Rotational levels of ¹³⁸Ba³²S up to J = 80

For the ¹Σ⁺ state of ¹³⁸Ba³²S, let ρ = r/(2.529 Å) > 0 be the scaled bond length and z = 1 − 1/ρ. At rotational quantum number J, in cm⁻¹,

H_J = 0.1015(−d²/dρ² + J(J + 1)/ρ²) + V, V = 346200z² − 322000z³ − 835000z⁴ − 1107000z⁵ + 25000000z⁶.

The constant B = 0.1015 belongs to the reduced mass 25.955 u. V was fitted to CCSD(T)/def2-TZVPP energies from 2.27 to 2.90 Å (rms error 2 cm⁻¹ about its unrounded minimum) and made to keep a single well outside that range; the rounded numbers define H_J.

Bound the lowest eigenvalue E(J) for J ≤ 80, and the rotational constant B₀ = 0.1015⟨1/ρ²⟩ of the J = 0 state. All claims are about this model, not about experiment.

Bounds, including the coefficients of linear ones, the range of B₀'s percentage change and any figure marked "at least", are rounded outwards (lower ones down, upper ones up). Gaps and percentages come from the printed numbers.

By Sturm's theorem V ≥ 279500z² for all z < 1. The right side is Kratzer's potential, 279500/ρ² − 559000/ρ + 279500. Its 1/ρ² term joins the centrifugal one, leaving a Coulomb problem at any J. With g = 279500/0.1015 = 2753694.58 and n = ½ + √(g + (J + ½)²),

E(J) ≥ 279500·(1 − g/n²).

At J = 0, n = 1659.926055 and E ≥ 168.3; at J = 80, n = 1661.877390 and E ≥ 823.9. The curve 280000(z − 0.0003)² − 1, also under V and with its own g = 2758620.69, gives a lower bound β on the next level when n is raised by 1.

Trial functions ρ^p exp(−bρ) have rational moments. For J = 0 take p = 1841.7 and b = 1840, so that (3683.4 − k)⟨zᵏ⁺¹⟩ = (3.4 − 2k)⟨zᵏ⟩ + k⟨zᵏ⁻¹⟩ and ⟨z⟩ = 0.000923, ⟨z²⟩ = 0.000271913, ⟨z³⟩ = 4.572×10⁻⁷, ⟨z⁴⟩ = 2.213×10⁻⁷, ⟨z⁵⟩ = 2.20×10⁻¹⁰ and ⟨z⁶⟩ = 3.00×10⁻¹⁰. The kinetic energy is 0.1015·1840²/3682.4 = 93.3191 and ⟨V⟩ = 94.1363 − 0.1472 − 0.1848 − 0.0002 + 0.0075. The sum ε, rounded up below, is an upper bound, and with the variance σ² Temple's lower bound is ε − σ²/(β − ε).

J | Kratzer's bound | p | b | ε | σ² | β | Temple's bound
0 | 168.3 | 1841.7 | 1840 | 187.131 | 12.8 | 503.7 | 187.090
20 | 210.9 | 1841.9 | 1840 | 229.689 | 12.8 | 546.2 | 229.648
40 | 334.5 | 1842.6 | 1840 | 353.249 | 12.7 | 669.5 | 353.208
60 | 539.0 | 1843.7 | 1840 | 557.637 | 12.8 | 873.5 | 557.595
80 | 823.9 | 1840.2 | 1835 | 842.563 | 13.0 | 1157.7 | 842.520

At J = 80 the gap between the bounds, relative to the rotational energy 655.4, is 2.8% with Kratzer's curve (200 ms) and 0.0066% with Temple's (60 ms, given β). Mixing in the powers ρ^(p−2) to ρ^(p+2) gives [842.550372, 842.550379], or 1.1×10⁻⁶% (4 ms, given β, p and b), and with ρ^(p−4) to ρ^(p+4) the gap is 1.5×10⁻⁷% (6 ms). Those nine functions give 187.119283 ≤ E(0) ≤ 187.119284, 229.676899 ≤ E(20) ≤ 229.676900, 353.236917 ≤ E(40) ≤ 353.236918, 557.624539 ≤ E(60) ≤ 557.624540 and 842.550377 ≤ E(80) ≤ 842.550378.

H_J is linear in λ = J(J + 1), so E is a minimum of linear functions and concave in λ. It lies above the chord from λ = 0 to 6480, and below the line given by the J = 0 trial function, whose ⟨1/ρ²⟩ is 3680²/(3683.4·3682.4). For all 81 values of J at once,

187.119 + 0.101146λ ≤ E(J) ≤ 187.131 + 0.101341λ.

At J = 40 (λ = 1640) this reads 352.99844 ≤ E ≤ 353.33024. The chord loses 0.24 there, against 19 for Kratzer's curve.

B₀ is the slope at λ = 0, so it lies between the slopes of the chords on either side. The operator is just as well defined for the unphysical λ = ±¼. Thirteen functions give E ≥ 187.0939483701 at λ = −¼, E ≤ 187.1192834211 at 0 and E ≥ 187.1446184682 at ¼, so 0.101340188 ≤ B₀ ≤ 0.101340204. Zero-point motion thus changes the rotational constant of ¹³⁸Ba³²S by −0.1575% to −0.1574%. Dunham's first-order estimate, with ω = 2√(0.1015·346200) and a₁ = −322000/346200 − 2, is B + 3B²(1 + a₁)/ω = 0.101340887, too high by at least 6.8×10⁻⁷.

Concavity also makes the rigid rotor E(0) + B₀λ an upper bound. Its certified excess, beside the usual centrifugal estimate (0.1015²/346200)λ², is:

J | excess | estimate
20 | [0.0052619, 0.0052707] | 0.0052493
40 | [0.080273, 0.080302] | 0.080037
60 | [0.399831, 0.399892] | 0.39863
80 | [1.25332, 1.25343] | 1.24955

At J = 80 the estimate is too low by at least 0.0037.

Gaps and ratios use the printed bounds unless stated. Intermediate decimals and uncertified values are each rounded from full precision.